Raising a lower bound with T1 and T2 operators, a few at a time: the out-of-plane π electrons of propynal

Propynal (C₃H₂O, SMILES C#CC=O, with its heavy atoms numbered from the left). Bond lengths in Å: C1–C2, C3–O 1.20. We keep 4 electrons in 4 localized RHF/6-31G* orbitals, and freeze the other 24. Filled in the mean field: 1 = π(C3–O), 2 = π(C1–C2). Empty: 3 = π*(C3–O), 4 = π*(C1–C2).

Let a_p and b_p remove an up and a down electron from orbital p, and E_pq = a_p†a_q + b_p†b_q. Then H = Σ h_pq E_pq + ½ Σ (pq|rs) (E_pq E_rs − δ_qr E_ps) is defined by these rounded integrals, with h_pq = h_qp and (pq|rs) = (qp|rs) = (rs|pq). Any others are set to zero. That can drop small repulsion integrals, apart from their mean field, which we add to h. With that and the rounding, this H is only a model of the active space. Energies are in millihartree.
h11 = −1544, h22 = −1341, h33 = −1154, h44 = −946, h12 = −56, h13 = 28, h14 = −14, h23 = −26, h24 = 100, h34 = 86
(11|11) = 582, (11|22) = 216, (11|33) = 524, (11|44) = 212, (22|22) = 470, (22|33) = 255, (22|44) = 479, (33|33) = 555, (33|44) = 247, (44|44) = 518
(12|12) = 7, (13|13) = 153, (14|14) = 9, (23|23) = 20, (24|24) = 132, (34|34) = 8
(11|12) = 14, (11|13) = −93, (11|14) = 43, (11|23) = 43, (11|24) = −41, (11|34) = −12, (22|12) = −12, (22|13) = 37, (22|14) = −23, (22|23) = −43, (22|24) = −16, (22|34) = 21, (33|12) = 26, (33|13) = 2, (33|14) = 32, (33|23) = 49, (33|24) = −56, (44|12) = −15, (44|13) = 33, (44|14) = −28, (44|23) = −45, (44|24) = 9, (44|34) = 20
(12|13) = 17, (12|14) = 3, (12|23) = 9, (12|24) = −16, (12|34) = 2, (13|14) = −17, (13|23) = 7, (13|24) = −11, (13|34) = 19, (14|23) = 7, (14|24) = −12, (14|34) = −2, (23|34) = −5, (24|34) = −22

E₀ is the lowest energy of this finite-basis H for N↑ = 2 up and N↓ = 2 down electrons. Write u_p = a_p†a_p and d_p = b_p†b_p for the occupations. ⟨H⟩ is linear in the moments, the expectation values of normal-ordered products, which make up the reduced density matrices (RDMs). As H is real, we can take the state to be real, so that a product and its adjoint have the same moment. We also average every state over exchanging up and down, so that ⟨d1⟩ = ⟨u1⟩ and so on. Minimizing ⟨H⟩ over all values of the moments that meet a chosen set of necessary conditions is a semidefinite program, and gives a lower bound (the variational 2-RDM method, or bootstrap).

The N-representability conditions that we impose are:
- Sum rules: ⟨(N↑ − 2)X⟩ = ⟨(N↓ − 2)X⟩ = 0, where X is 1, a_p†a_q or b_p†b_q.
- The square O†O has ⟨O†O⟩ ≥ 0 for every real combination O of the operators in a chosen basis, so that their moment matrix ⟨A†B⟩ is positive semidefinite. It has a block for each way of changing N↑ and N↓, up to exchanging them: a†a (with b†b and 1), a†b, aa, ba, a†a†, a†b†, a and a†. Complete blocks give the P (pair), Q (hole pair) and G (particle–hole) conditions.

For a cubic operator O, the three-body terms cancel in the anticommutator {O†, O} = O†O + OO†, which we take as its square. So ⟨{O†, O}⟩ ≥ 0 is one more condition on the same moments (Erdahl). Cubic operators in the basis get blocks of their own, with entries ⟨{A†, B}⟩. The blocks are a†aa (with b†ba) and b†aa, which if complete give the T2 condition, and aaa and baa, which give T1.

This H is small enough to diagonalize, so we do that first. To make a trial state, we take the main kets of the exact lowest state, and optimize and round their amplitudes. This trial state, which we don't normalize, gives an upper bound. In its kets, pq creates the singlet pair a_p†b_q† + a_q†b_p†, and pp creates a_p†b_p†.
ψ = 1000|11 22⟩ − 185|22 33⟩ − 165|11 44⟩ + 39|22 34⟩ + 33|13 22⟩ + 30|33 44⟩ − 25|12 44⟩ − 20|14 23⟩ + 18|11 34⟩ + 14|11 24⟩ − 11|11 23⟩ − 11|11 33⟩ − 11|22 44⟩ − 9|14 22⟩ − 6|13 44⟩ + 6|23 44⟩ − 5|24 33⟩ − 4|14 33⟩
Its energy is U ≈ −3921.309, and its correlation energy, counted from its first ket, is 53. The orbitals hold 1.92, 1.94, 0.07 and 0.06 electrons, each rounded separately. By the gap we mean U minus the lower bound, and by a gain or loss a rise or fall of the lower bound. We also use E₀ to judge our progress and decide when to stop.

We start with every linear and quadratic operator in the basis. The bound is then −3922.583.

At each step we look for single operators or small groups that would rule out the current minimizer, and shortlist them, mainly by cheap estimates that use ψ. We try each candidate by solving again, and keep the one that raises the bound most per operator. Those that we show or work through are picked afterwards: the winner, and a sample that favours large gains and violations. Choices are made before rounding, and ties or very near ties are broken arbitrarily. Gains, losses and computed bounds follow from the rounded gaps, so a very small gain or loss shows as zero. Moments, matrix entries, weights and other diagnostics are each rounded from unrounded values, so they can disagree in the last digits, or show as zero when small. Numbers are computed in floating point unless they are called proved. Proved bounds are rounded outwards, and the windows between them come from the printed numbers, as do percentages. By the minimizer we mean the optimal moments, taken near their analytic centre if they aren't unique.

The dual solution is a certificate: it writes ⟨H⟩ as the bound plus nonnegative terms, such as weighted squares. A term's slack is its value in ψ, so the slacks add up to the gap and show where the bound, or ψ, falls short. In a tight certificate, an operator's square can therefore have a large weight only if the operator nearly annihilates ψ. A certificate's split into squares isn't unique, so squares that we quote in different places can come from different splits. If a square averages to −v at the minimizer, forcing it up to zero should raise the bound by about kv²/2, where k is its stiffness. A new operator often gains more than that, since it allows other squares too. One extra solve gives the stiffness of every square: 1/k = gᵀ(∇²Φ)⁻¹g, where g is the gradient of that average with respect to the independent moments, and Φ = −μ Σ log det is the interior-point solver's barrier, summed over the blocks and scalar inequalities, at the central path's point with μ = gap/200.

Step 1. The gap is 1.274. We try 22 candidates, and show 9.
Slack in each block or other part of the certificate, leaving out any that rounds to zero: a†a 0.54, a†b 0.20, aa 0.04, ba 0.26, a†a† 0.03, a†b† 0.20.
Terms with most slack, taking at most one from each block: the square of u3 + d3 + 0.98 u1 − 1.93 + … with weight 217 has 0.19; the square of b4a2 + b2a4 − 0.44 b4a4 + 0.39 b3a3 + … with weight 69 has 0.13; the square of a1†b3 − 0.49 a3†b3 + 0.44 a2†b4 + 0.2 a2†b2 + … with weight 204 has 0.13.
(a) The minimizer has ⟨a1†b4†b3a2⟩ = −0.012 (−0.007 in ψ; coefficient 8 in ⟨H⟩, counting every term with this moment). For A = b2†a4a2 and B = b1†a3a2,
⟨{A†, A}⟩ = ⟨u2⟩ + ⟨u2u4⟩ − ⟨u2d2⟩ − ⟨u2d4⟩ = 0.0011
⟨{A†, B}⟩ = −⟨a1†b4†b3a2⟩ = 0.0116, ⟨{B†, B}⟩ = ⟨u1⟩ − ⟨u1d2⟩ − ⟨u1d3⟩ + ⟨u2u3⟩ = 0.051
So O = A − 0.2B has ⟨{O†, O}⟩ = −0.0015, against 0.00087 in ψ.
Adding b1†a3a2 and b2†a4a2 would give the enlarged matrix the lowest eigenvalue −0.0014, whose eigenvector's square has stiffness 180000, which suggests a gain of 0.18. They gain 0.180, though neither helps alone.
(b) The minimizer has ⟨u2d3⟩ = 0.031 (0.035 in ψ) and ⟨a1†b4†b3a2⟩ = −0.012 (−0.007 in ψ; coefficient 8 in ⟨H⟩). For A = b2a3a1 and B = b1a4a1,
⟨{A†, A}⟩ = 1 − ⟨u1⟩ − ⟨u2⟩ − ⟨u3⟩ + ⟨u1u3⟩ + ⟨u1d2⟩ + ⟨u2d3⟩ = 0.0011
⟨{A†, B}⟩ = ⟨a1†b4†b3a2⟩ = −0.0116, ⟨{B†, B}⟩ = 1 − 2⟨u1⟩ − ⟨u4⟩ + ⟨u1u4⟩ + ⟨u1d1⟩ + ⟨u1d4⟩ = 0.051
So O = A + 0.2B has ⟨{O†, O}⟩ = −0.0015, against 0.00087 in ψ.
Adding b2a3a1 and b1a4a1 would give eigenvalue −0.0014 and stiffness 180000, so we expect 0.18. They gain 0.180, though neither helps alone.
(c) The minimizer has ⟨a1†b4†b2a3⟩ = −0.010 (−0.006 in ψ; coefficient −44 in ⟨H⟩) and ⟨a1†b4†b3a2⟩ = −0.012 (−0.007 in ψ; coefficient 8 in ⟨H⟩). For A = b2†a2a1, B = b3†a3a1 and C = b4†a3a2,
⟨{A†, A}⟩ = ⟨u2⟩ + ⟨u1u2⟩ − ⟨u1d2⟩ − ⟨u2d2⟩ = 0.0004
⟨{A†, B}⟩ = −⟨a2†b3†b2a3⟩ = −0.0004, ⟨{B†, B}⟩ = ⟨u3⟩ + ⟨u1u3⟩ − ⟨u1d3⟩ − ⟨u3d3⟩ = 0.002
⟨{A†, C}⟩ = ⟨a1†b4†b2a3⟩ = −0.0099, ⟨{B†, C}⟩ = −⟨a1†b4†b3a2⟩ = 0.012, ⟨{C†, C}⟩ = ⟨u4⟩ + ⟨u2u3⟩ − ⟨u2d4⟩ − ⟨u3d4⟩ = 0.051
So O = A − 0.8B + 0.4C has ⟨{O†, O}⟩ = −0.0051, against 0.0040 in ψ.
Adding b2†a2a1, b3†a3a1 and b4†a3a2 would give eigenvalue −0.0029 and stiffness 66000, so we expect 0.28. They gain 0.217, though none of them helps alone.
Gains from other candidates: b2†b4a1, b2†b3a2 and b2†b1a4 → 0.187; b1†a3a2, b2†a4a2 and b3†a4a3 → 0.244; b2†a2a1 and b4†a3a2 → 0.162; b3a2a1, b2a3a1 and b1a4a1 → 0.244; b4a4a1, b3a4a2 and b2a4a3 → 0.217; b4a4a1 and b2a4a3 → 0.162.
We keep b1†a3a2 and b2†a4a2.

Step 2. The gap is 1.094. We try 27 candidates, and show 9.
The off-diagonal moments that lower the minimizer's energy most, relative to ψ, are ⟨a2†b2†b3a3⟩ = −0.030 (−0.010 in ψ; coefficient 40 in ⟨H⟩), ⟨d2a2†a3⟩ = −0.0068 (−0.0098 in ψ; coefficient −172 in ⟨H⟩) and ⟨a1†a2†a4a3⟩ = 0.026 (0.019 in ψ; coefficient −72 in ⟨H⟩).
The minimizer has ⟨a1†b4†b3a2⟩ = −0.0102 (−0.0074 in ψ; coefficient 8 in ⟨H⟩) and ⟨a1†b1†b2a2⟩ = 0.009 (0.005 in ψ; coefficient 14 in ⟨H⟩). For A = b2†a4a2, B = b2†a3a1 and C = b1†a3a2,
⟨{A†, A}⟩ = ⟨u2⟩ + ⟨u2u4⟩ − ⟨u2d2⟩ − ⟨u2d4⟩ = 0.00189
⟨{A†, B}⟩ = ⟨a1†a3†a4a2⟩ = −0.00096, ⟨{B†, B}⟩ = ⟨u2⟩ + ⟨u1u3⟩ − ⟨u1d2⟩ − ⟨u2d3⟩ = 0.0017
⟨{A†, C}⟩ = −⟨a1†b4†b3a2⟩ = 0.0102, ⟨{B†, C}⟩ = −⟨a1†b1†b2a2⟩ = −0.0085, ⟨{C†, C}⟩ = ⟨u1⟩ − ⟨u1d2⟩ − ⟨u1d3⟩ + ⟨u2u3⟩ = 0.0550
So O = A − 0.7B − 0.3C has ⟨{O†, O}⟩ = −0.00067, against 0.0025 in ψ.
Adding b2†a3a1 would give eigenvalue −0.00044 and stiffness 210000, so we expect 0.020. It gains 0.043.
Other candidates:
add | lowest eigenvector of the enlarged matrix | eigenvalue −v | eigenvector's square in ψ | k | kv²/2 | gain
b1†a3a1 | 0.9 b2†a4a2 − 0.4 b1†a3a1 − 0.2 b1†a3a2 | −0.00035 | 0.00052 | 1600000 | 0.10 | 0.079
b1†a3a1, b2†a4a1, b4†a4a3 | 0.7 b4†a4a3 + 0.6 b1†a3a1 − 0.2 b2†a4a1 − 0.1 b2†a4a2 + … | −0.0015 | 0.00067 | 66000 | 0.074 | 0.175
b1†a4a1 | b2†a4a2 − 0.2 b1†a3a2 + 0.2 b1†a4a1 | −0.000064 | 0.00061 | 450000 | 0.001 | 0.005
b3†a4a3 | 0.7 b2†a4a2 − 0.6 b3†a4a3 − 0.2 b1†a3a2 | −0.00076 | 0.0013 | 82000 | 0.024 | 0.064
b4†a2a1 | b2†a4a2 − 0.2 b1†a3a2 − 0.022 b4†a2a1 | −0.00043 | 0.00036 | 1500000 | 0.14 | 0.096
b4†a4a1 | 0.9 b2†a4a2 + 0.3 b4†a4a1 − 0.2 b1†a3a2 | −0.00012 | 0.0010 | 300000 | 0.002 | 0.006
b4†a4a3 | 0.8 b2†a4a2 − 0.5 b4†a4a3 − 0.1 b1†a3a2 | −0.00043 | 0.00026 | 230000 | 0.021 | 0.048
b4a2a1, b2a3a2 | b4a2a1 − 0.2 b2a3a2 | −0.00072 | 0.00057 | 90000 | 0.023 | 0.041
We keep b4†a2a1, which takes two electrons from π(C3–O) and π(C1–C2) and puts one into π*(C1–C2). The new certificate has b4†a2a1 in the square of b2†a4a2 − 0.17 b1†a3a2 − 0.019 b4†a2a1, with weight 261, and its cross terms with b4†a2a1 supply −10 of the coefficient −48 of ⟨a1†b2†b4a4⟩ in ⟨H⟩.

Step 3. The gap is 0.998. We try 24 candidates, and show 8.
The minimizer has ⟨a1†b4†b3a2⟩ = −0.0098 (−0.0074 in ψ; coefficient 8 in ⟨H⟩) and ⟨a1†b2†b1a4⟩ = 0.0016 (0.0009 in ψ; coefficient 12 in ⟨H⟩). For A = b2†a4a2, B = b1†a2a1, C = b1†a3a2 and D = b4†a2a1,
⟨{A†, A}⟩ = ⟨u2⟩ + ⟨u2u4⟩ − ⟨u2d2⟩ − ⟨u2d4⟩ = 0.002078
⟨{A†, B}⟩ = ⟨a1†b2†b1a4⟩ = 0.001569, ⟨{B†, B}⟩ = ⟨u1⟩ + ⟨u1u2⟩ − ⟨u1d1⟩ − ⟨u1d2⟩ = 0.00139
⟨{A†, C}⟩ = −⟨a1†b4†b3a2⟩ = 0.00981, ⟨{B†, C}⟩ = ⟨d1a1†a3⟩ − ⟨u2a1†a3⟩ = 0.00692, ⟨{C†, C}⟩ = ⟨u1⟩ − ⟨u1d2⟩ − ⟨u1d3⟩ + ⟨u2u3⟩ = 0.0552
⟨{A†, D}⟩ = ⟨a1†b2†b4a4⟩ = 0.0237, ⟨{B†, D}⟩ = ⟨a1†a4⟩ − ⟨d1a1†a4⟩ − ⟨d2a1†a4⟩ = 0.0098, ⟨{C†, D}⟩ = ⟨a1†b1†b4a3⟩ = 0.035, ⟨{D†, D}⟩ = ⟨u4⟩ + ⟨u1u2⟩ − ⟨u1d4⟩ − ⟨u2d4⟩ = 0.94
So O = A − 0.4B − 0.12C − 0.02D has ⟨{O†, O}⟩ = −0.00010, against 0.00055 in ψ.
Adding b1†a2a1 would give eigenvalue −0.000093 and stiffness 240000, so we expect 0.001. It gains 0.003.
Other candidates:
add | eigenvector | −v | in ψ | k | kv²/2 | gain
b1†a3a1, b2†a4a1, b4†a4a3 | 0.8 b4†a4a3 + 0.6 b1†a3a1 − 0.2 b2†a4a1 − 0.1 b2†a4a2 + … | −0.0016 | 0.00065 | 64000 | 0.082 | 0.124
b2†a3a1 | 0.7 b2†a4a2 − 0.6 b2†a3a1 − 0.2 b1†a3a2 + … | −0.00062 | 0.0011 | 190000 | 0.037 | 0.072
b2†a4a1, b4†a4a3 | b4†a4a3 − 0.1 b2†a4a1 − 0.1 b2†a4a2 + … | −0.00085 | 0.00050 | 88000 | 0.032 | 0.055
b3†a3a1 | b2†a4a2 + 0.2 b3†a3a1 − 0.2 b1†a3a2 + … | −0.00010 | 0.00025 | 3800000 | 0.019 | 0.023
b4†a4a1 | 0.9 b2†a4a2 + 0.4 b4†a4a1 − 0.1 b1†a3a2 + … | −0.00034 | 0.00058 | 140000 | 0.008 | 0.017
b4†a3a2 | b2†a4a2 − 0.2 b1†a3a2 + 0.06 b4†a3a2 + … | −0.00019 | 0.00018 | 1700000 | 0.031 | 0.038
b4a2a1, b2a3a2 | b4a2a1 − 0.2 b2a3a2 | −0.00083 | 0.00058 | 87000 | 0.030 | 0.052
We keep b2†a3a1, which takes two electrons from π(C3–O) and π*(C3–O) and puts one into π(C1–C2). Since b2†a3a1 puts an electron into the nearly full π(C1–C2), and its adjoint puts an electron into the nearly full π(C3–O), both nearly annihilate ψ, and its square averages to only 0.0020 there. The new certificate has b2†a3a1 in the square of b2†a4a2 − 0.34 b2†a3a1 − 0.21 b1†a3a2 + …, with weight 240.

Step 4. The gap is 0.926. We try 24 candidates, and show 9.
Terms with most slack: the square of b2†a4a2 − 0.34 b2†a3a1 − 0.21 b1†a3a2 + … with weight 240 has 0.15; the square of u3 + d3 + 0.95 u1 − 1.89 + … with weight 225 has 0.14; the square of b4a2 + b2a4 − 0.35 b3a3 + 0.2 b3a2 + … with weight 95 has 0.10.
(a) The minimizer has ⟨a2†b2†b3a3⟩ = −0.027 (−0.010 in ψ; coefficient 40 in ⟨H⟩). For A = b2†a3a1, B = b2†a4a1, C = b4†a2a1 and D = b3†a2a1,
⟨{A†, A}⟩ = ⟨u2⟩ + ⟨u1u3⟩ − ⟨u1d2⟩ − ⟨u2d3⟩ = 0.00177
⟨{A†, B}⟩ = ⟨u1a3†a4⟩ − ⟨d2a3†a4⟩ = 0.0044, ⟨{B†, B}⟩ = ⟨u2⟩ + ⟨u1u4⟩ − ⟨u1d2⟩ − ⟨u2d4⟩ = 0.057
⟨{A†, C}⟩ = −⟨a2†b2†b4a3⟩ = −0.0124, ⟨{B†, C}⟩ = −⟨a2†b2†b4a4⟩ = 0.160, ⟨{C†, C}⟩ = ⟨u4⟩ + ⟨u1u2⟩ − ⟨u1d4⟩ − ⟨u2d4⟩ = 0.94
⟨{A†, D}⟩ = −⟨a2†b2†b3a3⟩ = 0.0269, ⟨{B†, D}⟩ = −⟨a2†b2†b4a3⟩ = −0.012, ⟨{C†, D}⟩ = ⟨a3†a4⟩ − ⟨d1a3†a4⟩ − ⟨d2a3†a4⟩ = 0.00, ⟨{D†, D}⟩ = ⟨u3⟩ + ⟨u1u2⟩ − ⟨u1d3⟩ − ⟨u2d3⟩ = 0.94
So O = A − 0.2B + 0.05C − 0.03D has ⟨{O†, O}⟩ = −0.00071, against 0.00026 in ψ.
Adding b2†a4a1 and b3†a2a1 would give eigenvalue −0.00078 and stiffness 610000, so we expect 0.19. They gain 0.164, and separately they gain 0.061 and 0.000.
(b) The minimizer has ⟨u1d4⟩ = 0.0260 (0.0273 in ψ) and ⟨a1†b4†b2a3⟩ = −0.0085 (−0.0061 in ψ; coefficient −44 in ⟨H⟩). For A = b4a2a1 and B = b2a3a2,
⟨{A†, A}⟩ = 1 − ⟨u1⟩ − ⟨u2⟩ − ⟨u4⟩ + ⟨u1u2⟩ + ⟨u1d4⟩ + ⟨u2d4⟩ = 0.00069
⟨{A†, B}⟩ = −⟨a1†b4†b2a3⟩ = 0.0085, ⟨{B†, B}⟩ = 1 − 2⟨u2⟩ − ⟨u3⟩ + ⟨u2u3⟩ + ⟨u2d2⟩ + ⟨u2d3⟩ = 0.057
So O = A − 0.15B has ⟨{O†, O}⟩ = −0.00058, against 0.00057 in ψ.
Adding b4a2a1 and b2a3a2 would give eigenvalue −0.00055 and stiffness 76000, so we expect 0.011. They gain 0.023, though neither helps alone.
Gains from other candidates: b1†a4a1 → 0.000; b1†a4a1, b2†a2a1 and b4†a4a3 → 0.111; b2†a4a1 → 0.061; b2†a4a3 → 0.029; b3†a3a1 → 0.045; b3†a4a3 → 0.018; b4†a4a3 → 0.026.
We keep b2†a4a1 and b3†a2a1. The new certificate has b3†a2a1 in the square of b2†a3a1 − 0.23 b2†a4a1 + 0.17 b2†a4a2 − 0.03 b3†a2a1 + …, with weight 249, and its cross terms with b3†a2a1 supply 15 of the coefficient 40 of ⟨a2†b2†b3a3⟩ in ⟨H⟩.

Step 5. The gap is 0.762. We try 24 candidates, and show 11.
Slack by part: a†a 0.35, a†b 0.05, aa 0.04, ba 0.11, a†a† 0.04, a†b† 0.04, b†aa 0.13.
(a) The minimizer has ⟨u3d4⟩ = 0.0063 (0.0030 in ψ). For A = b4†a4a3 and B = b2†a4a1,
⟨{A†, A}⟩ = ⟨u4⟩ + ⟨u3u4⟩ − ⟨u3d4⟩ − ⟨u4d4⟩ = 0.00049
⟨{A†, B}⟩ = −⟨a1†b4†b2a3⟩ = 0.0074, ⟨{B†, B}⟩ = ⟨u2⟩ + ⟨u1u4⟩ − ⟨u1d2⟩ − ⟨u2d4⟩ = 0.055
So O = A − 0.1B has ⟨{O†, O}⟩ = −0.00044, against 0.00043 in ψ.
Adding b4†a4a3 would give eigenvalue −0.00060 and stiffness 91000, so we expect 0.016. It gains 0.029.
(b) The minimizer has ⟨a1†b4†b3a2⟩ = −0.0090 (−0.0074 in ψ; coefficient 8 in ⟨H⟩). For A = b2†a4a2, B = b3†a3a1, C = b1†a3a2 and D = b4†a2a1,
⟨{A†, A}⟩ = ⟨u2⟩ + ⟨u2u4⟩ − ⟨u2d2⟩ − ⟨u2d4⟩ = 0.001848
⟨{A†, B}⟩ = 0, ⟨{B†, B}⟩ = ⟨u3⟩ + ⟨u1u3⟩ − ⟨u1d3⟩ − ⟨u3d3⟩ = 0.0027
⟨{A†, C}⟩ = −⟨a1†b4†b3a2⟩ = 0.00897, ⟨{B†, C}⟩ = −⟨a1†b1†b3a2⟩ = 0.00353, ⟨{C†, C}⟩ = ⟨u1⟩ − ⟨u1d2⟩ − ⟨u1d3⟩ + ⟨u2u3⟩ = 0.0539
⟨{A†, D}⟩ = ⟨a1†b2†b4a4⟩ = 0.0228, ⟨{B†, D}⟩ = −⟨a2†b3†b4a3⟩ = 0.0008, ⟨{C†, D}⟩ = ⟨a1†b1†b4a3⟩ = 0.0349, ⟨{D†, D}⟩ = ⟨u4⟩ + ⟨u1u2⟩ − ⟨u1d4⟩ − ⟨u2d4⟩ = 0.94
So O = A + 0.2B − 0.17C − 0.02D has ⟨{O†, O}⟩ = −0.000081, against 0.00023 in ψ.
Adding b3†a3a1 would give eigenvalue −0.00055 and stiffness 230000, so we expect 0.035. It gains 0.081.
(c) The minimizer has ⟨u1d4⟩ = 0.0247 (0.0273 in ψ). For A = b4a2a1 and B = b2a3a2,
⟨{A†, A}⟩ = 1 − ⟨u1⟩ − ⟨u2⟩ − ⟨u4⟩ + ⟨u1u2⟩ + ⟨u1d4⟩ + ⟨u2d4⟩ = 0.00049
⟨{A†, B}⟩ = −⟨a1†b4†b2a3⟩ = 0.0074, ⟨{B†, B}⟩ = 1 − 2⟨u2⟩ − ⟨u3⟩ + ⟨u2u3⟩ + ⟨u2d2⟩ + ⟨u2d3⟩ = 0.055
So O = A − 0.1B has ⟨{O†, O}⟩ = −0.00044, against 0.00043 in ψ.
Adding b4a2a1 and b2a3a2 would give eigenvalue −0.00050 and stiffness 85000, so we expect 0.011. They gain 0.020, though neither helps alone.
Gains from other candidates: b1†a3a1 → 0.072; b1†a4a2 → 0.010; b2†a2a1 → 0.021; b2†a2a1 and b4†a3a2 → 0.118; b3†a3a1 and b4†a4a1 → 0.106; b3†a4a2 → 0.029; b4†a4a1 → 0.019; b4†a3a2 → 0.033.
We keep b3†a3a1, which takes two electrons from π(C3–O) and π*(C3–O) and puts one into π*(C3–O).

Step 6. The gap is 0.681. We try 23 candidates, and show 7.
Terms with most slack: the square of u3 + d3 + 0.97 u1 − 1.91 + … with weight 204 has 0.12; the square of b2†a3a1 − 0.73 b2†a4a2 − 0.21 b3†a3a1 − 0.2 b2†a4a1 + … with weight 248 has 0.09; the square of b4a2 + b2a4 + 0.23 b3a1 + 0.23 b1a3 + … with weight 72 has 0.08.
(a) The minimizer has ⟨u1d4⟩ = 0.0261 (0.0273 in ψ) and ⟨u4⟩ = 0.0310 (0.0304 in ψ). For A = b4a2a1 and B = b2a3a2,
⟨{A†, A}⟩ = 1 − ⟨u1⟩ − ⟨u2⟩ − ⟨u4⟩ + ⟨u1u2⟩ + ⟨u1d4⟩ + ⟨u2d4⟩ = 0.00055
⟨{A†, B}⟩ = −⟨a1†b4†b2a3⟩ = 0.0077, ⟨{B†, B}⟩ = 1 − 2⟨u2⟩ − ⟨u3⟩ + ⟨u2u3⟩ + ⟨u2d2⟩ + ⟨u2d3⟩ = 0.058
So O = A − 0.1B has ⟨{O†, O}⟩ = −0.00041, against 0.00043 in ψ.
Adding b4a2a1 and b2a3a2 would give eigenvalue −0.00046 and stiffness 75000, so we expect 0.008. They gain 0.021, though neither helps alone.
(b) The minimizer has ⟨u3d4⟩ = 0.0051 (0.0030 in ψ) and ⟨a1†b4†b2a3⟩ = −0.0077 (−0.0061 in ψ; coefficient −44 in ⟨H⟩). For A = b3†a4a3, B = b2†a4a2, C = b3†a3a1 and D = b1†a3a2,
⟨{A†, A}⟩ = ⟨u3⟩ + ⟨u3u4⟩ − ⟨u3d3⟩ − ⟨u3d4⟩ = 0.00165
⟨{A†, B}⟩ = −⟨a2†b3†b2a3⟩ = −0.00056, ⟨{B†, B}⟩ = ⟨u2⟩ + ⟨u2u4⟩ − ⟨u2d2⟩ − ⟨u2d4⟩ = 0.00179
⟨{A†, C}⟩ = −⟨u3a1†a4⟩ + ⟨d3a1†a4⟩ = 0.00063, ⟨{B†, C}⟩ = 0, ⟨{C†, C}⟩ = ⟨u3⟩ + ⟨u1u3⟩ − ⟨u1d3⟩ − ⟨u3d3⟩ = 0.0030
⟨{A†, D}⟩ = ⟨a1†b4†b2a3⟩ = −0.0077, ⟨{B†, D}⟩ = −⟨a1†b4†b3a2⟩ = 0.0088, ⟨{C†, D}⟩ = −⟨a1†b1†b3a2⟩ = 0.0032, ⟨{D†, D}⟩ = ⟨u1⟩ − ⟨u1d2⟩ − ⟨u1d3⟩ + ⟨u2u3⟩ = 0.0567
So O = A − 0.9B − 0.5C + 0.3D has ⟨{O†, O}⟩ = −0.0010, against 0.0010 in ψ.
Adding b3†a4a3 would give eigenvalue −0.00072 and stiffness 81000, so we expect 0.021. It gains 0.070.
Gains from other candidates: b1†a4a2 → 0.034; b4†a3a1 → 0.009; b4†a4a1 → 0.025; b4†a3a2 → 0.012; b4†a4a3 → 0.056.
We keep b3†a4a3, which takes two electrons from π*(C3–O) and π*(C1–C2) and puts one into π*(C3–O). The new certificate has b3†a4a3 in the square of b2†a3a1 − 0.32 b2†a4a2 + 0.24 b3†a4a3 − 0.2 b3†a3a1 + …, with weight 332, and its cross terms with b3†a4a3 supply 33 of the coefficient 52 of ⟨u3a1†a4⟩ in ⟨H⟩.

Step 7. The gap is 0.611. We try 23 candidates, and show 7.
(a) The minimizer has ⟨u3d4⟩ = 0.0048 (0.0030 in ψ) and ⟨u4d4⟩ = 0.0283 (0.0276 in ψ). For A = b4†a4a3, B = b3†a4a3 and C = b2†a4a1,
⟨{A†, A}⟩ = ⟨u4⟩ + ⟨u3u4⟩ − ⟨u3d4⟩ − ⟨u4d4⟩ = 0.00072
⟨{A†, B}⟩ = ⟨a3†a4⟩ − ⟨d3a3†a4⟩ − ⟨d4a3†a4⟩ = −0.00083, ⟨{B†, B}⟩ = ⟨u3⟩ + ⟨u3u4⟩ − ⟨u3d3⟩ − ⟨u3d4⟩ = 0.0021
⟨{A†, C}⟩ = −⟨a1†b4†b2a3⟩ = 0.0076, ⟨{B†, C}⟩ = −⟨a1†b3†b2a3⟩ = 0.0009, ⟨{C†, C}⟩ = ⟨u2⟩ + ⟨u1u4⟩ − ⟨u1d2⟩ − ⟨u2d4⟩ = 0.058
So O = A + 0.4B − 0.1C has ⟨{O†, O}⟩ = −0.00062, against 0.00034 in ψ.
Adding b4†a4a3 would give eigenvalue −0.00081 and stiffness 130000, so we expect 0.043. It gains 0.081.
(b) The minimizer has ⟨a1†b4†b3a2⟩ = −0.0090 (−0.0074 in ψ; coefficient 8 in ⟨H⟩) and ⟨u1d3⟩ = 0.0024 (0.0020 in ψ). For A = b1†a3a1, B = b3†a4a3, C = b2†a4a1 and D = b1†a3a2,
⟨{A†, A}⟩ = ⟨u1⟩ + ⟨u1u3⟩ − ⟨u1d1⟩ − ⟨u1d3⟩ = 0.00149
⟨{A†, B}⟩ = ⟨a1†b3†b1a4⟩ = 0.00019, ⟨{B†, B}⟩ = ⟨u3⟩ + ⟨u3u4⟩ − ⟨u3d3⟩ − ⟨u3d4⟩ = 0.0021
⟨{A†, C}⟩ = −⟨a1†b4†b3a2⟩ = 0.00898, ⟨{B†, C}⟩ = −⟨a1†b3†b2a3⟩ = 0.0009, ⟨{C†, C}⟩ = ⟨u2⟩ + ⟨u1u4⟩ − ⟨u1d2⟩ − ⟨u2d4⟩ = 0.058
⟨{A†, D}⟩ = −⟨d1a1†a2⟩ + ⟨u3a1†a2⟩ = −0.0040, ⟨{B†, D}⟩ = ⟨a1†b4†b2a3⟩ = −0.0076, ⟨{C†, D}⟩ = 0, ⟨{D†, D}⟩ = ⟨u1⟩ − ⟨u1d2⟩ − ⟨u1d3⟩ + ⟨u2u3⟩ = 0.057
So O = A + 0.3B − 0.16C + 0.1D has ⟨{O†, O}⟩ = −0.00037, against 0.00032 in ψ.
Adding b1†a3a1 would give eigenvalue −0.00069 and stiffness 200000, so we expect 0.048. It gains 0.086.
Gains from other candidates: b1†a3a1, b4†a3a1 and b4†a4a3 → 0.201; b1†a3a1 and b4†a4a3 → 0.149; b2†a2a1 → 0.027; b4†a4a2 → 0.028; b4a2a1, b2a3a2 and b4a4a2 → 0.023.
We keep b1†a3a1, which takes two electrons from π(C3–O) and π*(C3–O) and puts one into π(C3–O). The new certificate has b1†a3a1 in the square of b1†a3a1 − b2†a4a2 + 0.31 b1†a3a2 − 0.22 b2†a3a1 + …, with weight 159, and its cross terms with b1†a3a1 supply −71 of the coefficient −224 of ⟨a1†a2⟩ in ⟨H⟩.

Step 8. The gap is 0.525. We try 23 candidates, and show 8.
Slack by part: a†a 0.26, a†b 0.04, aa 0.01, ba 0.08, a†a† 0.01, a†b† 0.02, b†aa 0.11.
add | eigenvector | −v | in ψ | k | kv²/2 | gain
b1†a4a1 | 0.7 b1†a3a1 − 0.6 b1†a4a1 − 0.3 b3†a4a3 + 0.2 b2†a3a1 + … | −0.00064 | 0.000088 | 120000 | 0.025 | 0.028
b1†a4a2 | 0.8 b1†a4a2 + 0.4 b2†a4a2 − 0.3 b3†a4a3 − 0.2 b1†a3a2 + … | −0.00043 | 0.00014 | 340000 | 0.031 | 0.043
b1†a4a3 | 0.9 b3†a4a3 − 0.3 b1†a3a1 + 0.3 b2†a3a1 − 0.04 b1†a4a3 + … | −0.00041 | 0.00029 | 330000 | 0.028 | 0.050
b3†a4a1 | 0.7 b3†a4a3 + 0.6 b2†a3a1 − 0.3 b2†a4a2 − 0.07 b3†a4a1 + … | −0.00012 | 0.00020 | 1300000 | 0.009 | 0.021
b4†a3a1 | 0.6 b1†a3a1 − 0.6 b4†a3a1 − 0.4 b3†a4a3 + 0.3 b2†a4a2 + … | −0.00059 | 0.00010 | 260000 | 0.045 | 0.060
b4†a3a1, b4†a4a2, b4†a4a3 | 0.7 b4†a4a3 − 0.4 b4†a3a1 + 0.4 b1†a3a1 + 0.2 b3†a4a3 + … | −0.0012 | 0.00012 | 83000 | 0.060 | 0.169
b4†a4a3 | 0.8 b4†a4a3 + 0.4 b3†a4a3 + 0.3 b1†a3a1 − 0.1 b2†a4a1 + … | −0.00081 | 0.00021 | 89000 | 0.029 | 0.063
b3a2a1, b4a2a1, b2a3a2 | 0.9 b4a2a1 + 0.4 b3a2a1 − 0.1 b2a3a2 | −0.00049 | 0.00033 | 170000 | 0.020 | 0.028
We keep b4†a4a3, which takes two electrons from π*(C3–O) and π*(C1–C2) and puts one into π*(C1–C2).

Step 9. The gap is 0.462. We try 22 candidates, and show 7.
Terms with most slack: the square of u3 + d3 + 0.99 u1 − 1.93 + … with weight 182 has 0.10; the square of b2†a3a1 + 0.33 b3†a4a3 − 0.23 b2†a4a1 − 0.18 b2†a4a2 + … with weight 345 has 0.07.
(a) The minimizer has ⟨u3d4⟩ = 0.0042 (0.0030 in ψ) and ⟨u3d3⟩ = 0.0335 (0.0329 in ψ). For A = b3†a4a3, B = b1†a3a2 and C = b1†a4a3,
⟨{A†, A}⟩ = ⟨u3⟩ + ⟨u3u4⟩ − ⟨u3d3⟩ − ⟨u3d4⟩ = 0.00186
⟨{A†, B}⟩ = ⟨a1†b4†b2a3⟩ = −0.00701, ⟨{B†, B}⟩ = ⟨u1⟩ − ⟨u1d2⟩ − ⟨u1d3⟩ + ⟨u2u3⟩ = 0.0577
⟨{A†, C}⟩ = ⟨a1†a3⟩ − ⟨d3a1†a3⟩ − ⟨d4a1†a3⟩ = 0.0316, ⟨{B†, C}⟩ = ⟨d1a2†a4⟩ − ⟨u3a2†a4⟩ = 0.009, ⟨{C†, C}⟩ = ⟨u1⟩ − ⟨u1d3⟩ − ⟨u1d4⟩ + ⟨u3u4⟩ = 0.93
So O = A + 0.13B − 0.03C has ⟨{O†, O}⟩ = −0.00012, against 0.00025 in ψ.
Adding b1†a4a3 would give eigenvalue −0.00042 and stiffness 440000, so we expect 0.039. It gains 0.051.
(b) The minimizer has ⟨u2a1†a4⟩ = −0.0083 (−0.0067 in ψ; coefficient −28 in ⟨H⟩). For A = b2†a4a2, B = b2†a2a1, C = b1†a3a2 and D = b4†a2a1,
⟨{A†, A}⟩ = ⟨u2⟩ + ⟨u2u4⟩ − ⟨u2d2⟩ − ⟨u2d4⟩ = 0.00139
⟨{A†, B}⟩ = −⟨u2a1†a4⟩ + ⟨d2a1†a4⟩ = 0.00010, ⟨{B†, B}⟩ = ⟨u2⟩ + ⟨u1u2⟩ − ⟨u1d2⟩ − ⟨u2d2⟩ = 0.00100
⟨{A†, C}⟩ = −⟨a1†b4†b3a2⟩ = 0.0072, ⟨{B†, C}⟩ = ⟨a1†b1†b3a2⟩ = −0.0034, ⟨{C†, C}⟩ = ⟨u1⟩ − ⟨u1d2⟩ − ⟨u1d3⟩ + ⟨u2u3⟩ = 0.058
⟨{A†, D}⟩ = ⟨a1†b2†b4a4⟩ = 0.0227, ⟨{B†, D}⟩ = ⟨a2†a4⟩ − ⟨d1a2†a4⟩ − ⟨d2a2†a4⟩ = −0.014, ⟨{C†, D}⟩ = ⟨a1†b1†b4a3⟩ = 0.035, ⟨{D†, D}⟩ = ⟨u4⟩ + ⟨u1u2⟩ − ⟨u1d4⟩ − ⟨u2d4⟩ = 0.94
So O = A − 0.7B − 0.15C − 0.03D has ⟨{O†, O}⟩ = −0.00062, against 0.000084 in ψ.
Adding b2†a2a1 would give eigenvalue −0.00068 and stiffness 140000, so we expect 0.032. It gains 0.069.
Gains from other candidates: b1†a4a3, b2†a3a2 and b4†a3a2 → 0.125; b2†a4a3 → 0.040; b4†a4a1 → 0.049; b4†a3a2 → 0.053; b4†a4a2 → 0.038.
We keep b2†a2a1, which takes two electrons from π(C3–O) and π(C1–C2) and puts one into π(C1–C2). The new certificate has b2†a2a1 in the square of b4†a4a3 − 0.63 b2†a2a1 + 0.29 b3†a4a3 + 0.25 b2†a4a2 + …, with weight 181, and its cross terms with b2†a2a1 supply −56 of the coefficient −92 of ⟨d2a1†a4⟩ in ⟨H⟩.

Step 10. The gap is 0.393. We try 22 candidates, and show 9.
Slack by part: a†a 0.165, a†b 0.032, aa 0.003, ba 0.057, a†a† 0.003, a†b† 0.032, b†aa 0.101.
(a) The minimizer has ⟨u4⟩ = 0.0310 (0.0304 in ψ) and ⟨u2d3⟩ = 0.0346 (0.0353 in ψ). For A = b2a4a3, B = b1a4a3 and C = b4a4a1,
⟨{A†, A}⟩ = 1 − ⟨u2⟩ − ⟨u3⟩ − ⟨u4⟩ + ⟨u2d3⟩ + ⟨u2d4⟩ + ⟨u3u4⟩ = 0.00114
⟨{A†, B}⟩ = −⟨a1†a2⟩ + ⟨d3a1†a2⟩ + ⟨d4a1†a2⟩ = −0.00105, ⟨{B†, B}⟩ = 1 − ⟨u1⟩ − ⟨u3⟩ − ⟨u4⟩ + ⟨u1d3⟩ + ⟨u1d4⟩ + ⟨u3u4⟩ = 0.00206
⟨{A†, C}⟩ = ⟨a1†b4†b2a3⟩ = −0.00675, ⟨{B†, C}⟩ = ⟨a1†b3†b1a4⟩ = 0.0004, ⟨{C†, C}⟩ = 1 − ⟨u1⟩ − 2⟨u4⟩ + ⟨u1u4⟩ + ⟨u1d4⟩ + ⟨u4d4⟩ = 0.058
So O = A + 0.5B + 0.1C has ⟨{O†, O}⟩ = −0.00013, against 0.00050 in ψ.
Adding b4a4a1, b1a4a3 and b2a4a3 would give eigenvalue −0.00011 and stiffness 130000, so we expect 0.001. They gain 0.001.
(b) The minimizer has ⟨u3d4⟩ = 0.0038 (0.0030 in ψ) and ⟨d4a1†a4⟩ = 0.0007 (0.0002 in ψ; coefficient −112 in ⟨H⟩). For A = b4†a4a3, B = b4†a3a1 and C = b2†a4a1,
⟨{A†, A}⟩ = ⟨u4⟩ + ⟨u3u4⟩ − ⟨u3d4⟩ − ⟨u4d4⟩ = 0.00131
⟨{A†, B}⟩ = −⟨u3a1†a4⟩ + ⟨d4a1†a4⟩ = 0.00057, ⟨{B†, B}⟩ = ⟨u4⟩ + ⟨u1u3⟩ − ⟨u1d4⟩ − ⟨u3d4⟩ = 0.00101
⟨{A†, C}⟩ = −⟨a1†b4†b2a3⟩ = 0.0068, ⟨{B†, C}⟩ = −⟨a2†b3†b4a4⟩ = −0.0035, ⟨{C†, C}⟩ = ⟨u2⟩ + ⟨u1u4⟩ − ⟨u1d2⟩ − ⟨u2d4⟩ = 0.059
So O = A − 0.9B − 0.2C has ⟨{O†, O}⟩ = −0.00052, against 0.00042 in ψ.
Adding b4†a3a1 would give eigenvalue −0.00058 and stiffness 220000, so we expect 0.037. It gains 0.058.
Gains from other candidates: b1†a4a1 → 0.029; b1†a4a2 → 0.031; b1†a4a3 → 0.036; b2†a3a2 → 0.012; b3†a3a2 → 0.057; b4†a4a1 → 0.041; b4†a3a2 → 0.052.
We keep b4†a3a1, which takes two electrons from π(C3–O) and π*(C3–O) and puts one into π*(C1–C2). Since b4†a3a1 takes an electron from the nearly empty π*(C3–O), and its adjoint takes an electron from the nearly empty π*(C1–C2), both nearly annihilate ψ, and its square averages to only 0.0010 there. The new certificate has b4†a3a1 in the square of b2†a3a1 − 0.93 b4†a4a3 − 0.63 b2†a4a2 + 0.52 b4†a3a1 + …, with weight 133, and its cross terms with b4†a3a1 supply −138 of the coefficient −164 of ⟨d1a2†a4⟩ in ⟨H⟩.

Step 11. The gap is 0.335. We try 22 candidates, and show 9.
add | eigenvector | −v | in ψ | k | kv²/2 | gain
b1†a2a1 | 0.5 b1†a2a1 + 0.4 b2†a2a1 − 0.4 b3†a4a3 − 0.4 b4†a4a3 + … | −0.00044 | 0.000070 | 450000 | 0.044 | 0.063
b1†a4a1 | 0.6 b1†a4a1 − 0.5 b2†a3a1 + 0.4 b2†a2a1 + 0.4 b3†a4a3 + … | −0.00045 | 0.000045 | 270000 | 0.027 | 0.043
b1†a4a2 | 0.9 b1†a4a2 − 0.4 b4†a4a3 + 0.2 b4†a3a1 − 0.2 b3†a4a3 + … | −0.00022 | 0.000073 | 740000 | 0.018 | 0.028
b2†a3a2 | 0.6 b2†a3a2 + 0.6 b2†a3a1 + 0.3 b4†a3a1 − 0.2 b2†a4a2 + … | −0.00039 | 0.000071 | 180000 | 0.014 | 0.020
b2†a3a2, b3†a3a2, b4†a3a2 | 0.6 b2†a3a2 + 0.5 b4†a3a1 − 0.4 b3†a3a2 + 0.4 b2†a3a1 + … | −0.00090 | 0.000052 | 200000 | 0.081 | 0.178
b3†a4a2 | 0.6 b3†a4a2 − 0.6 b3†a4a3 + 0.4 b3†a3a1 − 0.3 b4†a4a3 + … | −0.00052 | 0.000040 | 330000 | 0.045 | 0.064
b4†a4a1 | 0.6 b4†a4a1 + 0.5 b2†a3a1 + 0.5 b3†a3a1 + 0.4 b2†a4a2 + … | −0.00070 | 0.000057 | 170000 | 0.042 | 0.044
b4†a3a2 | 0.7 b2†a2a1 + 0.6 b2†a3a1 − 0.3 b1†a3a1 + 0.1 b4†a3a2 + … | −0.00038 | 0.000047 | 640000 | 0.046 | 0.061
b2a3a2, b4a3a2, b3a4a2 | 0.8 b4a3a2 − 0.6 b3a4a2 − 0.05 b2a3a2 | −0.000066 | 0.00039 | 210000 | <0.001 | 0.001
We keep b3†a4a2, which takes two electrons from π(C1–C2) and π*(C1–C2) and puts one into π*(C3–O). The new certificate has b3†a4a2 in the square of b4†a4a3 + 0.85 b3†a4a3 − 0.82 b3†a4a2 − 0.19 b2†a4a2 + …, with weight 83, and its cross terms with b3†a4a2 supply −26 of the coefficient −172 of ⟨d2a2†a3⟩ in ⟨H⟩.

Step 12. The gap is 0.271. We try 22 candidates.
As a check, we then solve for each operator not yet in block b†aa, with these gains: b1†a2a1 → 0.042; b1†a4a1 → 0.057; b1†a4a2 → 0.050; b1†a4a3 → 0.029; b2†a3a2 → 0.033; b2†a4a3 → 0.037; b3†a4a1 → 0.032; b3†a3a2 → 0.042; b4†a4a1 → 0.054; b4†a3a2 → 0.041; b4†a4a2 → 0.049.
The best of these is also the best of our candidates. We keep b1†a4a1, which takes two electrons from π(C3–O) and π*(C1–C2) and puts one into π(C3–O). The new certificate has b1†a4a1 in the square of b2†a3a1 + 0.3 b4†a3a1 − 0.28 b1†a4a1 − 0.19 b2†a4a1 + …, with weight 311, and its cross terms with b1†a4a1 supply −33 of the coefficient −60 of ⟨d4a1†a2⟩ in ⟨H⟩.

Step 13. The gap is 0.214. We try 18 candidates, and show 6.
Terms with most slack: the square of a1†a3 + b1†b3 − 0.99 u1 + 1.91 + … with weight 89 has 0.05; the square of a1†b3† + a3†b1† + 0.86 a2†b2† − 0.67 a2†b4† + … with weight 38 has 0.026; the square of b2†a3a1 + 0.3 b4†a3a1 − 0.28 b4†a4a3 − 0.25 b2†a4a2 + … with weight 425 has 0.024.
add | eigenvector | −v | in ψ | k | kv²/2 | gain
b1†a2a1 | 0.6 b1†a2a1 + 0.6 b2†a2a1 + 0.3 b1†a4a1 − 0.3 b3†a4a2 + … | −0.00051 | 0.000062 | 290000 | 0.038 | 0.061
b1†a4a3 | 0.5 b1†a4a1 − 0.4 b3†a3a1 − 0.4 b3†a4a3 + 0.05 b1†a4a3 + … | −0.00032 | 0.000018 | 550000 | 0.028 | 0.051
b2†a3a2 | 0.7 b2†a3a1 + 0.7 b2†a3a2 − 0.2 b4†a3a1 − 0.2 b2†a4a1 + … | −0.00041 | 0.000036 | 290000 | 0.024 | 0.034
b3†a4a1 | 0.7 b3†a4a2 − 0.4 b1†a4a1 − 0.4 b4†a3a1 − 0.2 b3†a4a1 + … | −0.00030 | 0.000041 | 410000 | 0.018 | 0.046
b3†a3a2, b4†a4a1, b4†a4a2 | 0.4 b4†a4a1 − 0.4 b4†a4a2 − 0.4 b3†a3a2 + 0.4 b2†a3a1 + … | −0.00069 | 0.000018 | 190000 | 0.045 | 0.099
b4a4a1, b1a4a3, b2a4a3 | 0.9 b2a4a3 + 0.4 b1a4a3 + 0.09 b4a4a1 | −0.00011 | 0.00038 | 180000 | 0.001 | 0.001
We keep b1†a2a1, which takes two electrons from π(C3–O) and π(C1–C2) and puts one into π(C3–O). To see why b1†a2a1 and b3†a2a1 go together, note that b1†a2a1|13 22⟩ = −b3†a2a1|11 22⟩. These kets have amplitudes 33 and 1000 in ψ, so they cancel in b1†a2a1 + 0.033 b3†a2a1. Its square averages to 0.00084 in ψ, against 0.0019 for b1†a2a1 alone. The new certificate has b1†a2a1 in the square of b1†a2a1 + 0.6 b1†a4a1 + 0.55 b2†a2a1 − 0.51 b4†a4a3 + …, with weight 116, and its cross terms with b1†a2a1 supply −138 of the coefficient −164 of ⟨d1a2†a4⟩ in ⟨H⟩.

Step 14. The gap is 0.153. We try 17 candidates, and show 9.
Slack by part: a†a 0.072, a†b 0.014, ba 0.023, a†b† 0.016, b†aa 0.028.
Terms with most slack: the square of a2†a4 + b2†b4 − 0.94 a1†a3 − 1.62 + … with weight 68 has 0.039; the square of b2†a3a1 + 0.25 b3†a4a3 + 0.23 b4†a3a1 − 0.21 b2†a4a2 + … with weight 572 has 0.019; the square of b3a1 + b1a3 − 0.78 b4a2 − 0.78 b2a4 + … with weight 23 has 0.013.
add | eigenvector | −v | in ψ | k | kv²/2 | gain
b1†a4a2 | 0.9 b1†a4a2 − 0.3 b1†a2a1 − 0.1 b1†a4a1 − 0.1 b3†a3a1 + … | −0.00025 | 0.000011 | 720000 | 0.023 | 0.049
b2†a3a2 | 0.6 b2†a3a2 + 0.4 b2†a3a1 − 0.4 b4†a3a1 − 0.3 b3†a4a2 + … | −0.00023 | 0.000030 | 500000 | 0.013 | 0.024
b2†a4a3 | 0.9 b4†a3a1 + 0.3 b3†a4a2 − 0.2 b1†a4a1 − 0.024 b2†a4a3 + … | −0.00012 | 0.000018 | 1700000 | 0.012 | 0.024
b3†a4a1 | 0.6 b1†a4a1 − 0.5 b3†a4a2 + 0.4 b4†a3a1 + 0.2 b3†a4a1 + … | −0.00030 | 0.000031 | 410000 | 0.018 | 0.031
b3†a3a2 | 0.5 b2†a2a1 − 0.4 b4†a4a3 − 0.4 b4†a3a1 + 0.3 b3†a3a2 + … | −0.00019 | 0.000025 | 690000 | 0.012 | 0.020
b4†a4a1 | 0.6 b4†a4a1 + 0.5 b2†a3a1 + 0.4 b3†a4a3 + 0.3 b3†a3a1 + … | −0.00038 | 0.000037 | 270000 | 0.019 | 0.028
b4†a4a2 | 0.6 b4†a3a1 − 0.4 b2†a2a1 + 0.3 b4†a4a2 − 0.3 b2†a3a1 + … | −0.00014 | 0.000017 | 3000000 | 0.029 | 0.032
b4a3a1, b3a4a1, b1a4a3 | 0.6 b4a3a1 − 0.6 b3a4a1 + 0.6 b1a4a3 | −0.000058 | 0.0000016 | 1300000 | 0.002 | 0.002
b4a3a2, b3a4a2, b2a4a3 | 0.6 b4a3a2 − 0.6 b3a4a2 + 0.5 b2a4a3 | −0.000036 | 0.0000042 | 910000 | 0.001 | 0.001
We keep b1†a4a2, which takes two electrons from π(C1–C2) and π*(C1–C2) and puts one into π(C3–O). Note that b1†a4a2|22 34⟩ = b3†a2a1|11 22⟩. These kets have amplitudes 39 and 1000 in ψ, so they cancel in b1†a4a2 − 0.039 b3†a2a1. Its square averages to 0.00073 in ψ, against 0.0021 for b1†a4a2 alone. The new certificate has b1†a4a2 in the square of b1†a4a2 − 0.41 b3†a4a2 − 0.32 b3†a3a1 − 0.19 b2†a4a2 + …, with weight 314.

Step 15. The gap is 0.104. We try 13 candidates, and show 8.
Terms with most slack: the square of a2†a4 + b2†b4 + 0.36 a1†a3 + 0.36 b1†b3 + … with weight 124 has 0.028; the square of b2†a3a1 − 0.4 b3†a4a2 − 0.32 b3†a3a1 + 0.3 b3†a4a3 + … with weight 397 has 0.013; the square of b3a3 + 0.26 b3a1 + 0.26 b1a3 + 0.2 b4a3 + … with weight 203 has 0.007.
add | eigenvector | −v | in ψ | k | kv²/2 | gain
b1†a4a3 | 0.6 b1†a4a1 − 0.4 b2†a3a1 − 0.3 b3†a4a3 + 0.05 b1†a4a3 + … | −0.00013 | 0.000007 | 1200000 | 0.010 | 0.017
b2†a3a2, b4†a3a2 | 0.6 b2†a3a2 + 0.6 b2†a3a1 + 0.5 b2†a2a1 − 0.1 b1†a3a1 + … | −0.00029 | 0.000035 | 520000 | 0.022 | 0.043
b2†a4a3 | 0.7 b4†a3a1 + 0.4 b3†a4a2 − 0.3 b4†a4a3 − 0.018 b2†a4a3 + … | −0.000048 | 0.0000061 | 4900000 | 0.006 | 0.006
b3†a4a1 | 0.6 b3†a4a2 − 0.5 b1†a4a1 + 0.4 b1†a2a1 − 0.2 b3†a4a1 + … | −0.00013 | 0.000015 | 640000 | 0.005 | 0.010
b3†a3a2 | 0.6 b2†a3a1 + 0.5 b2†a2a1 − 0.4 b4†a3a1 + 0.3 b3†a3a2 + … | −0.000094 | 0.000013 | 2000000 | 0.009 | 0.013
b4†a4a1 | 0.6 b4†a4a1 + 0.4 b3†a3a1 + 0.4 b2†a3a1 + 0.4 b4†a4a3 + … | −0.00020 | 0.000016 | 430000 | 0.009 | 0.011
b4†a3a2 | 0.7 b2†a3a1 + 0.6 b2†a2a1 − 0.2 b1†a3a1 + 0.1 b4†a3a2 + … | −0.00015 | 0.000011 | 1900000 | 0.021 | 0.028
b4†a4a2 | 0.6 b2†a3a1 − 0.5 b4†a3a1 + 0.4 b2†a2a1 − 0.3 b4†a4a2 + … | −0.00010 | 0.000009 | 2800000 | 0.014 | 0.018
We keep b4†a3a2, which takes two electrons from π(C1–C2) and π*(C3–O) and puts one into π*(C1–C2).

With 17 operators added, the bound is −3921.385 and the gap is 0.076. We stop here, because little is left to gain in this way.

To judge what completing one block would gain, we can add up kv²/2 over the negative eigenvectors that it would have at the last minimizer:
block | lowest eigenvalue | Σ kv²/2 | gain
a†aa | −0.00034 | 0.13 | 0.052
b†aa | −0.00022 | 0.030 | 0.039
aaa | 0 | 0 | 0.000
baa | −0.00022 | 0.030 | 0.039
Completing every cubic block would leave a gap of 0.024.

Call an orbital full if it holds over 1.5 electrons in ψ, empty if under 0.5, and otherwise half-full. This is what the bound loses when a whole class of operators is taken out of the basis, leaving aside the constant and any linear operators:
takes electrons from | puts them into | operators | loss
full, full | full | 2 | 0.110
empty, full | full | 7 | 0.689
full, full | empty | 2 | 0.299
empty, full | empty | 4 | 0.250
empty, empty | empty | 2 | 0.064

The sum-of-squares certificate for the conditions that we chose, rounded to rational numbers and verified in exact arithmetic, proves E₀ ≥ −3921.385. These are some of its main squares:
weight | operator | slack
429 | b4a4 + 0.19 b4a3 + 0.19 b3a4 + 0.16 b2a2 + … | 0.003
308 | a1†b1† + 0.18 a3†b3† + 0.15 a1†b2† + 0.15 a2†b1† + … | 0.003
178 | a1†a3 + 0.83 b1†b3 + 0.18 b3†b1 + 0.15 a3†a1 + … | 0.024
566 | b2†a3a1 − 0.28 b1†a3a1 + 0.26 b4†a3a1 − 0.18 b3†a3a1 + … | 0.0004
328 | b1†a4a2 − 0.36 b3†a3a1 − 0.36 b2†a4a2 − 0.35 b3†a4a2 + … | 0.002
158 | b1†a3a1 + 0.31 b3†a4a3 − 0.21 b1†a2a1 + 0.18 b1†a3a2 + … | 0.001
Note that a1†a3|22 33⟩ = b3†b1|11 22⟩. These kets have amplitudes −185 and 1000 in ψ, so they cancel in a1†a3 + 0.18 b3†b1. Its square averages to 0.0030 in ψ, against 0.036 for a1†a3 alone.

With the trial state, we have proved −3921.385 ≤ E₀ ≤ −3921.308, a window of 0.077, or 0.15% of ψ's correlation energy. Our earlier diagonalization gave E₀ ≈ −3921.333, so the lower bound is off by 0.052 and the upper by 0.025.